Bounds on the spin states of ions of spin 1 and 3/2 joined by a ligand at 80°

The cluster has seven orbitals and nine electrons, with model parameters in eV:
- ion A: orbitals d₁ and d₂ at ε = −6.4; U = 5, J = 0.8
- ligand L: orbitals x and y at ε = −8; U = 4, J = 0.8
- ion B: orbitals d₁, d₂ and d₃ at ε = −9.8; U = 5, J = 0.8
Each atom has Σ εᵢnᵢ + U Σ nᵢ↑nᵢ↓, plus Kanamori's (U − 5J/2)nᵢnⱼ − 2J Sᵢ·Sⱼ + J(c†ᵢ↑c†ᵢ↓cⱼ↓cⱼ↑ + h.c.) for each pair of its orbitals. The hopping −t Σσ (c†ᵢσ cⱼσ + h.c.) has t = 0.96 for A(d₁)–L(x); t = −0.96 for B(d₁)–L(x); t = 1.15 for A(d₁)–L(y) and B(d₁)–L(y); t = 0.1 for A(d₁)–B(d₁).

E(S) is this finite model's lowest energy with total spin S, measured from −47.8 eV, the rounded minimum without hopping. Which spin is lowest, and how much of the Hilbert space does a proof need?

Bounds are rounded outwards (lower ones down, upper ones up, after a tiny safety margin that can shift even round values). Differences and percentages come from the printed numbers.

Write n(s) for an atom with n electrons and spin s. The atomic multiplets used below are
- A: 1(1/2) at −6.4; 2(1) at −10.2; 2(0) at −8.6; 3(1/2) at −8.2
- L: 2(1) at −14.4; 2(0) at −12.8 and −11.2; 3(1/2) at −16; 4(0) at −16
- B: 2(1) at −17; 3(3/2) at −21.6; 3(1/2) at −19.2; 4(1) at −19.6; 4(0) at −18

Sort the states of spin S into classes by the multiplet on each atom. If a state's parts have lengths xₖ, then ⟨H⟩ ≥ Σ fₖxₖ² − 2Σ τₖₗxₖxₗ, where fₖ is class k's atomic energy and τₖₗ, for l < k, is the norm of the hopping between two classes. So this comparison matrix's lowest eigenvalue bounds E(S) from below. H also conserves the parity of the electron count in each of {A(d₁), L(x), L(y), B(d₁)}, A(d₂), B(d₂) and B(d₃), so each parity sector can have its own matrix, and E(S) is at least the least of their bounds. Numerically a lowest state lies in (even, odd, odd, odd) for S = 1/2, 3/2 and 5/2. There the matrix has 19 classes for S = 1/2, 14 classes for S = 3/2 and four classes for S = 5/2, of which the table lists the main ones.

class | A L B | f | τ to earlier rows, S = 1/2 | τ to earlier rows, S = 3/2 | τ to earlier rows, S = 5/2 | x² at the bound, S = 5/2 | true weight
1 | 2(1) 4(0) 3(3/2) | 0 | – | – | – | 0.625 | 0.635
2 | 2(0) 4(0) 3(3/2) | 1.6 | no such state | – | no such state | – | –
3 | 2(1) 3(1/2) 4(1) | 2 | 1.50 to 1 | 1.50 to 1 | 1.50 to 1 | 0.173 | 0.168
4 | 3(1/2) 3(1/2) 3(3/2) | 2 | 1.50 to 1, 0.0577 to 3 | 1.50 to 1, 1.50 to 2, 0.100 to 3 | 1.50 to 1, 0.100 to 3 | 0.172 | 0.168
5 | 2(1) 4(0) 3(1/2) | 2.4 | 1.50 to 3 | 1.50 to 3 | no such state | – | –
6 | 2(0) 3(1/2) 4(1) | 3.6 | 0.0817 to 4 | 1.50 to 2, 0.0817 to 4 | no such state | – | –
7 | 2(1) 3(1/2) 4(0) | 3.6 | 1.50 to 5 | 1.50 to 5 | no such state | – | –
8 | 2(0) 4(0) 3(1/2) | 4 | 1.50 to 6 | no such state | no such state | – | –
9 | 3(1/2) 3(1/2) 3(1/2) | 4.4 | 0.100 to 3, 1.50 to 5, 0.0577 to 6, 0.100 to 7, 1.50 to 8 | 0.0817 to 3, 1.50 to 5, 0.0577 to 6, 0.100 to 7 | no such state | – | –
10 | 3(1/2) 2(1) 4(1) | 5.6 | 1.50 to 3, 0.865 to 4, 1.30 to 6, 1.50 to 9 | 1.50 to 3, 1.50 to 4, 1.30 to 6, 1.22 to 9 | 1.50 to 3, 1.50 to 4 | 0.030 | 0.029
11 | 1(1/2) 4(0) 4(1) | 5.8 | 0.115 to 1, 1.83 to 3, 0.0408 to 5, 1.06 to 6, 0.0707 to 8 | 0.0913 to 1, 0.0707 to 2, 1.83 to 3, 0.0817 to 5, 1.06 to 6 | no such state | – | –
12 | 3(1/2) 4(0) 2(1) | 6.6 | 0.115 to 1, 1.73 to 4, 0.0408 to 5, 0.0707 to 8, 1.22 to 9 | 0.0913 to 1, 0.0707 to 2, 1.73 to 4, 0.0817 to 5, 1.22 to 9 | no such state | – | –
13 | 3(1/2) 2(0) 4(1) | 7.2 | 1.30 to 3, 1.22 to 4, 0.749 to 6, 0.865 to 9 | 1.30 to 3, 1.22 to 4, 0.749 to 6, 0.865 to 9 | no such state | – | –
14 | 3(1/2) 2(0) 4(1) | 8.8 | 1.30 to 3, 1.22 to 4, 0.749 to 6, 0.865 to 9 | 1.30 to 3, 1.22 to 4, 0.749 to 6, 0.865 to 9 | no such state | – | –

With their entries unrounded, the whole matrices' lowest eigenvalues are at least −2.372, −2.555 and −1.576. Next, keep all states below a cut in f. Alone they give an upper bound. Keeping their coupling to the rest, whose own block is replaced by floors from its comparison matrix, gives a lower bound. For S = 5/2 the cuts keep 1, 11, 17 and 21 of 21 states. The last row is a verified diagonalization, and the others took 2.4 s in all.

method | E(1/2) | E(3/2) | E(5/2)
classes by charge alone | ≥ −3.182 | ≥ −3.173 | ≥ −1.661
classes by multiplet | ≥ −3.417 | ≥ −3.334 | ≥ −1.661
classes by multiplet and parity | ≥ −2.372 | ≥ −2.555 | ≥ −1.576
cut at 1 eV | [−2.372, 0.001] | [−2.555, 0.001] | [−1.576, 0.001]
cut at 3 eV | [−2.372, −1.341] | [−1.874, −1.343] | [−1.541, −1.348]
cut at 6 eV | [−1.515, −1.410] | [−1.525, −1.464] | [−1.541, −1.540]
cut at 10 eV | [−1.515, −1.514] | [−1.525, −1.524] | [−1.541, −1.540]
all states | [−1.5148, −1.5147] | [−1.5246, −1.5245] | [−1.5403, −1.5402]

For S = 5/2 the multiplet bound in the sector shown misses the last row's upper end by 0.0358 eV, or 2.3% of |E(5/2)|, which measures the gain from hopping. Making the true state's couplings between classes all negative changes nothing, so the slack comes from its parts not attaining the norms and floors. Finer classes needn't help: for S = 1/2 and 3/2, splitting the charge classes by multiplet lowers the bound. The ground state is a sextet, and the quartet is 15.6 to 15.8 meV higher. Given its upper bound, the rows down to the cut at 6 eV already exclude the other spins shown. Comparing the bounds by multiplet and parity with each other would wrongly favour S = 3/2. Successive intervals from S = 1/2 are in the ratio 1 : 1.60, where a Heisenberg coupling gives 1 : 5/3 and pure double exchange gives equal ones.

With every hopping scaled, the bound by multiplet and parity and a numerical eigenvector give these brackets.

factor | E(1/2) | E(3/2) | E(5/2) | width/|E(5/2)|
0.25 | [−0.1433, −0.1340] | [−0.148, −0.134] | [−0.1361, −0.1346] | 1.1%
0.5 | [−0.586, −0.482] | [−0.641, −0.484] | [−0.4961, −0.4877] | 1.7%
1.5 | [−4.908, −2.752] | [−5.000, −2.770] | [−2.867, −2.799] | 2.4%
2 | [−8.205, −4.420] | [−7.604, −4.633] | [−4.249, −4.148] | 2.4%